The first gap of a non-separable two-dimensional optical lattice, without searching the zone

An atom in the infinite continuum has H = −(∂x² + 1.5∂y²) + V, of period 2π in each coordinate, with

V = −1.5 C₁ − 1.5 C₂ − 0.5 C₃ + 0.6 C₄
C₁ = cos x
C₂ = cos y
C₃ = cos 2y
C₄ = cos 2x cos y

All quantities are dimensionless, and Eₙ(k) is the nth Bloch level. Bound Δ = min E₂(k) − max E₁(k).

Bounds are rounded outwards (lower ones down, upper ones up). Percentages and bounds on Δ come from the printed numbers.

First compare with separable potentials. For factors in [−1, 1], a product falls short of 1 by at most the sum of their shortfalls, and is at most the mean of their squares. Both bounds are exact at the origin:

−1 + cos 2x + cos y ≤ C₄ ≤ 1/2 + (1/4) cos 4x + (1/4) cos 2y
V ≥ V₋ = −0.6 − 1.5 cos x + 0.6 cos 2x − 0.9 cos y − 0.5 cos 2y
V ≤ V₊ = 0.3 − 1.5 cos x + 0.15 cos 4x − 1.5 cos y − 0.35 cos 2y

Their bands are sums of one-dimensional bands, whose edges are periodic or antiperiodic levels. Leaving out the constants:

axis | V₋: band 1 starts above | V₋: band 2 starts above | V₊: band 1 ends below
x | −0.597 | 0.399 | −0.695
y | −0.309 | 0.799 | −0.602

So E₁ ≤ 0.3 − 0.695 − 0.602 = −0.997 and, exciting along x, E₂ ≥ −0.6 + 0.399 − 0.309 = −0.51. That proves Δ ≥ 0.487.

Next put walls at x, y = ±π. Every Bloch state is allowed by free (Neumann) walls, and every state within hard (Dirichlet) walls obeys any Bloch condition. So at all k, E₂ is at least the second free level N₂, and E₁ at most the first hard level D₁. The box's states separate by parity. Term by term V ≥ −(1.5×1 + 1.5×1 + 0.5×1 + 0.6×1) = −4.1, and subdividing the cell proves V ≥ v = −3.07.

The factor cosⁿ(x/2) vanishes on the walls, and has ⟨−∂x²⟩ = n²/(8n − 4) and ⟨cos hx⟩ = n!²/[(n − h)!(n + h)!]. The product with n = 2 and 3 has kinetic energy 1/3 + 27/40, and ⟨C₁⟩ = 2/3, ⟨C₂⟩ = 3/4, ⟨C₃⟩ = 3/10 and ⟨C₄⟩ = 1/8. So D₁ ≤ −1.191, which with the bound from V₋ gives Δ ≥ 0.681.

N₂ is the least of the second all-even free level and the other parities' lowest ones.

In large bases of sines and cosines, Ritz's method and a Schur complement, with V ≥ −3.07 on the omitted functions, give:

walls | first function | its energy | lowest level | second level
free | 1 | 0 | [−1.308, −1.307] | [0.828, 0.829]
free | sin(y/2) | 1.125 | [0.236, 0.237] | –
free | sin(x/2) | 1 | [−0.20457, −0.20456] | –
free | sin(x/2) sin(y/2) | 2.125 | [1.665, 1.666] | –
hard | cos(x/2) cos(y/2) | −0.875 | [−1.24765, −1.24764] | –

So N₂ ≥ −0.20457, from the sin(x/2) level, D₁ ≤ −1.24764, and Δ ≥ 1.04307. Conversely, E₂ ≤ −0.20456 at k = (1/2, 0) and E₁ ≥ −1.24765 at (1/2, 1/2), so Δ ≤ 1.04309. Reflected in the walls, a box's states are Bloch states, and here the walls lose nothing within the precision. Smaller bases, with at least one function for each level, fall short of that upper bound on Δ as follows.

kinetic energy up to | free functions | N₂ ≥ | D₁ ≤ | Δ ≥ | relative shortfall | time
1 | 5 | −2.07 | −0.87 | −1.20 | 215% | 16 ms
2.5 | 10 | −0.71 | −0.87 | 0.16 | 85% | 24 ms
5 | 17 | −0.277 | −1.221 | 0.944 | 9.5% | 16 ms
10 | 33 | −0.2057 | −1.2465 | 1.0408 | 0.22% | 13 ms
20 | 60 | −0.20458 | −1.24762 | 1.04304 | 0.0048% | 18 ms

Moving one pair of walls to 0 and 2π gives N₂ ≥ −1.291 and D₁ ≤ −0.177 for x; N₂ ≥ −1.265 and D₁ ≤ 0.247 for y. Each of these fails to separate the bands.